Enclosing the natural occupation numbers of germane

Germane, GeH₄, is a regular tetrahedron with twofold axes x, y and z. It has Ge–H = 1.54 Å. Ĥ is the Coulomb Hamiltonian of 8 electrons (28 more are frozen) in 8 orbitals: 4a₁² 4t₂⁶ of Hartree–Fock (RHF) in cc-pVDZ, and the 4 virtual combinations closest to the STO-3G space. Its rounded integrals define a finite-basis problem, not the continuum one. Energies are in mEh, with totals counted from E(RHF) = −2077.643 Eh. The Fock levels are 4a₁ −738 (59% on Ge), 4t₂ −471 (60% on H), 5a₁ 384 (60% on H) and 5t₂ 431 (61% on Ge). Percentages are uncertified weights of orbitals on sets of like atoms and, below, of vectors in excitations i → a of the RHF determinant (only the largest are listed).

ψ is the lowest of 468 ¹A states (in D₂), and n₁ ≥ … ≥ n₈ are the eigenvalues of its spin-summed one-electron density matrix. Given sharp floors L under its energy and β under the next level, bound them from the energies E and occupations of trial states φ: the normalized Møller–Plesset wavefunctions through a given order. Bounds are rounded outwards. Widths are taken from the printed bounds; other table entries, intermediate steps and diagnostics use unrounded values.

As an exception, sums of occupations come from their rounded bounds. The margin (±) from Weyl's inequality is rounded up.

The second ¹A level (87% 4t₂ → 5t₂), rounded down, is β = 531. A verified Cholesky factorization of Ĥ − β plus a rank-one term proves that only ψ lies below it (this step needs the whole matrix, and is not timed below). A converged Temple bound gives L ≈ −53.5061. By Eckart, the angle between φ and ψ has sin²θ ≤ (E − L)/(β − L). Half of any orbital's occupation is a probability, sin²α, and no measurement separates two states by more than their angle, so α moves by at most θ. By min–max this holds for each n_k.

Order 2 lies 1.4521 above L, so θ ≤ arcsin √(1.4521/584.506) ≈ 0.04987. Its n₅ = 0.0233 has α = 0.1081, so ψ's lies between 2 sin²(0.1081 − θ) and 2 sin²(0.1081 + θ), in [0.006, 0.050]. Its n₄ = 1.9814 has α = 1.4743, so ψ's lies between 2 sin²(1.4743 − θ) and 2 sin²(1.4743 + θ), in [1.957, 1.996]. Weyl's inequality with the trace distance gives only n₅ = 0.0233 ± 0.0997, which does not even prove it positive. The last column divides by the uncertified true n₅ = 0.0317.
φ | dimension | ms to find φ | E − L | θ ≤ | true θ (uncertified) | n₄ of φ | of ψ | n₅ of φ | of ψ | width/n₅
RHF | 1 | <0.1 | 53.5 | 0.308 | 0.21 | 2 | [1.816, 2] | 0 | [0, 0.184] | 5.8
order 1 | 45 | 0.4 | 7.92 | 0.117 | 0.084 | 1.9899 | [1.930, 2] | 0.0127 | [0, 0.077] | 2.4
order 2 | 319 | 0.6 | 1.45 | 0.0499 | 0.035 | 1.9814 | [1.957, 1.996] | 0.0233 | [0.006, 0.050] | 1.4
order 3 | 463 | 0.8 | 0.293 | 0.0224 | 0.015 | 1.9774 | [1.966, 1.986] | 0.0283 | [0.018, 0.040] | 0.69
order 4 | 468 | 0.9 | 0.0617 | 0.0103 | 0.0069 | 1.9756 | [1.9709, 1.9800] | 0.0304 | [0.025, 0.036] | 0.35
order 6 | 468 | 1 | 0.00290 | 0.00223 | 0.0014 | 1.9746 | [1.9736, 1.9757] | 0.0315 | [0.0304, 0.0327] | 0.073
order 8 | 468 | 1 | 0.000143 | 0.000495 | 0.00032 | 1.9745 | [1.97425, 1.97470] | 0.0317 | [0.03143, 0.03193] | 0.016

With order 8's θ ≤ 0.000495:
occupation | φ's natural orbital | in φ | α | in ψ
n₁ | 100% 4a₁ | 1.98624 | 1.48776 | [1.98607, 1.98641]
n₂, n₃, n₄ | 100% 4t₂ | 1.97448 | 1.45759 | [1.97425, 1.97470]
n₅ | 100% 5a₁ | 0.03168 | 0.12619 | [0.03143, 0.03193]
n₆, n₇, n₈ | 100% 5t₂ | 0.01955 | 0.09902 | [0.01935, 0.01975]

The weak occupations, from n₅ on, add up to [0.0894, 0.0912], while 8 less the others gives [0.0894, 0.0912]. Between 0.02 and 1.98, a common rule for choosing active orbitals, lie n₂ to n₅, and provably no others. Lowering L by 0.1 would widen n₅ to [0.025, 0.039], by 1 to [0.014, 0.056] and by 10 to [0, 0.129].

Varying Ge–H, with new orbitals, order 8 gives:
Ge–H | E − L | β − L | θ ≤ | n₄ of φ | of ψ | n₅ of φ | of ψ
1.30 Å | 3.16×10⁻⁵ | 710 | 0.000212 | 1.9845 (4t₂) | [1.98437, 1.98453] | 0.0155 (5a₁) | [0.01545, 0.01560]
1.54 Å | 0.000143 | 585 | 0.000495 | 1.9745 (4t₂) | [1.97425, 1.97470] | 0.0317 (5a₁) | [0.03143, 0.03193]
1.80 Å | 0.000724 | 444 | 0.00128 | 1.9530 (4t₂) | [1.9522, 1.9538] | 0.0661 (5a₁) | [0.0652, 0.0671]
2.10 Å | 0.00374 | 287 | 0.00361 | 1.9054 (4t₂) | [1.9022, 1.9084] | 0.1456 (5a₁) | [0.1418, 0.1494]
2.50 Å | 0.0263 | 147 | 0.0134 | 1.7902 (4t₂) | [1.773, 1.807] | 0.3364 (5a₁) | [0.316, 0.357]

So n₅ rises at each step from 1.30 Å to 2.50 Å.